Closed-form bounds for a benzenoid C₃₄H₂₀ hydrocarbon of eight rings in the Hubbard model

The molecule is C₃₄H₂₀, with the SMILES c1ccc2c(c1)ccc1cc3cc4cc5c(ccc6c7ccccc7ccc56)cc4cc3cc12. Its 34 carbons, numbered in that order, have one π orbital each, and the 41 bonds are 1–2–3–4–5–6, 7–8–…–28, 29–30–31–32–33–34, 1–6, 4–34, 5–7, 9–34, 11–32, 13–30, 15–28, 16–29, 19–28 and 20–25. The Hamiltonian is H = −t Σ hᵢⱼ + U Σ nᵢ↑nᵢ↓, where hᵢⱼ = Σσ (c†ᵢσ cⱼσ + h.c.) hops along a bond. Here t = 1 and U = 6, so energies are in units of t.

We bracket E₀, the lowest energy of this finite lattice model with 34 π electrons, from the bond graph and its spectrum. Working figures are rounded, while bounds come from interval arithmetic.

Bounds are rounded outwards (lower ones down, upper ones up), and working figures to the nearest. Gaps and percentages come from the printed bounds.

The graph is bipartite, with the 17 atoms 1, 3, 5, 8, 10, 12, 14, 16, 18, 20, 22, 24, 26, 28, 30, 32 and 34 on one sublattice and 17 on the other, so by Lieb's theorem the ground state has spin 0. Its adjacency matrix A has no zero eigenvalues, and the eigenvalues are ±x, where y = x² solves y¹⁷ − 41y¹⁶ + 758y¹⁵ − … − 961 = 0. So x = 2.55272, 2.46900, 2.29427, 2.07814, 1.82858, 1.59912, 1.56637, 1.45133, 1.36459, 1.28667, 1.19221, 1.06245, 0.85740, 0.82845, 0.68792, 0.56387 and 0.25326. Dropping the repulsion gives E₀ ≥ −2Σx ≥ −47.873.

At half filling the repulsion equals 3Σ(nᵢ − 1)². Give each atom all of its repulsion and half of each hop. Its d neighbours act as one orbital with hopping √d/2, so that star's lowest energy is 1.5 − √(2.25 + d). With 20 of degree 2 and 14 of degree 3, E₀ ≥ −20×0.5616 − 14×0.7913 = −22.3102.

Langer and Mattis's bound splits H − 51 by spin, into two copies of Tσ + 1.5Σsᵢ(nᵢσ − ½), where Tσ is one spin's hopping and sᵢ = 2nᵢ,−σ − 1 = ±1 is conserved. With s the diagonal matrix of those signs, each is at least −½tr√(A² + 2.25 − 1.5(As + sA)). Changing sign on one sublattice reverses only the last term, so by concavity it can be dropped:
E₀ ≥ 51 − tr√(A² + 2.25) ≈ 51 − 2(2.9608 + 2.8889 + 2.7411 + 2.5629 + 2.3651 + 2.1925 + 2.1688 + 2.0872 + 2.0278 + 1.9762 + 1.9161 + 1.8382 + 1.7278 + 1.7136 + 1.6502 + 1.6025 + 1.5212) = −20.8818, and the certified bound is E₀ ≥ −20.882.

For upper bounds, let the two spins fill the negative levels of −A with opposite staggered potentials ±Δ. At Δ = 2.6, with ω = √(x² + Δ²), each eigenvalue ±x contributes −x²/ω to the hopping energy and Δ/ω to the total staggered moment.

x | eigenvalues | ω | x²/ω | Δ/ω
2.55272 | 2 | 3.6437 | 1.7884 | 0.7136
2.46900 | 2 | 3.5855 | 1.7002 | 0.7251
2.29427 | 2 | 3.4675 | 1.5180 | 0.7498
2.07814 | 2 | 3.3285 | 1.2975 | 0.7811
1.82858 | 2 | 3.1786 | 1.0519 | 0.8180
1.59912 | 2 | 3.0524 | 0.8378 | 0.8518
1.56637 | 2 | 3.0354 | 0.8083 | 0.8566
1.45133 | 2 | 2.9776 | 0.7074 | 0.8732
1.36459 | 2 | 2.9363 | 0.6342 | 0.8855
1.28667 | 2 | 2.9010 | 0.5707 | 0.8962
1.19221 | 2 | 2.8603 | 0.4969 | 0.9090
1.06245 | 2 | 2.8087 | 0.4019 | 0.9257
0.85740 | 2 | 2.7377 | 0.2685 | 0.9497
0.82845 | 2 | 2.7288 | 0.2515 | 0.9528
0.68792 | 2 | 2.6895 | 0.1760 | 0.9667
0.56387 | 2 | 2.6604 | 0.1195 | 0.9773
0.25326 | 2 | 2.6123 | 0.0246 | 0.9953

The hopping energy is −25.3066, and the moment per atom is m = 0.87220. Each atom's double occupancy is (1 − mᵢ²)/4, and uneven moments only lower the total, so this spin-density wave's repulsion is at most 51(1 − m²) ≈ 12.2026, and E₀ ≤ −13.103. A self-consistent unrestricted determinant reaches −13.130, with |n↑ − n↓| = 0.89 (1, 2, 3, 6, 7, 8, 10, 12, 14, 17, 18, 21, 22, 23, 24, 26, 27, 29, 31, 33) and 0.84 (4, 5, 9, 11, 13, 15, 16, 19, 20, 25, 28, 30, 32, 34) on the atoms in brackets.

A product of singlets puts the six-electron ground state on the hexagons {1, 2, 3, 4, 5, 6}, {9, 10, 11, 32, 33, 34}, {13, 14, 15, 16, 29, 30} and {19, 20, 25, 26, 27, 28} (at most −2.6485 each) and the two-electron one on 7–8, 17–18, 21–22 and 23–24 (3 − √13 = −0.6056 each), and leaves one electron on each of atoms 12 and 31. The other 13 bonds average to zero, so E₀ ≤ −13.016.

With the unrestricted determinant, −20.882 ≤ E₀ ≤ −13.130, a gap of 59% of that state's binding energy from separate atoms. The ground state is also a trial state at any other U′, with energy E₀ + (U′ − 6)D, where D = Σ⟨nᵢ↑nᵢ↓⟩. Langer and Mattis's bound is −34.564 at U′ = 2 and −7.900 at U′ = 20, so (−7.900 + 13.130)/14 ≤ D ≤ (−13.130 + 34.564)/4. The mean double occupancy D/34 therefore lies between 0.010 and 0.158.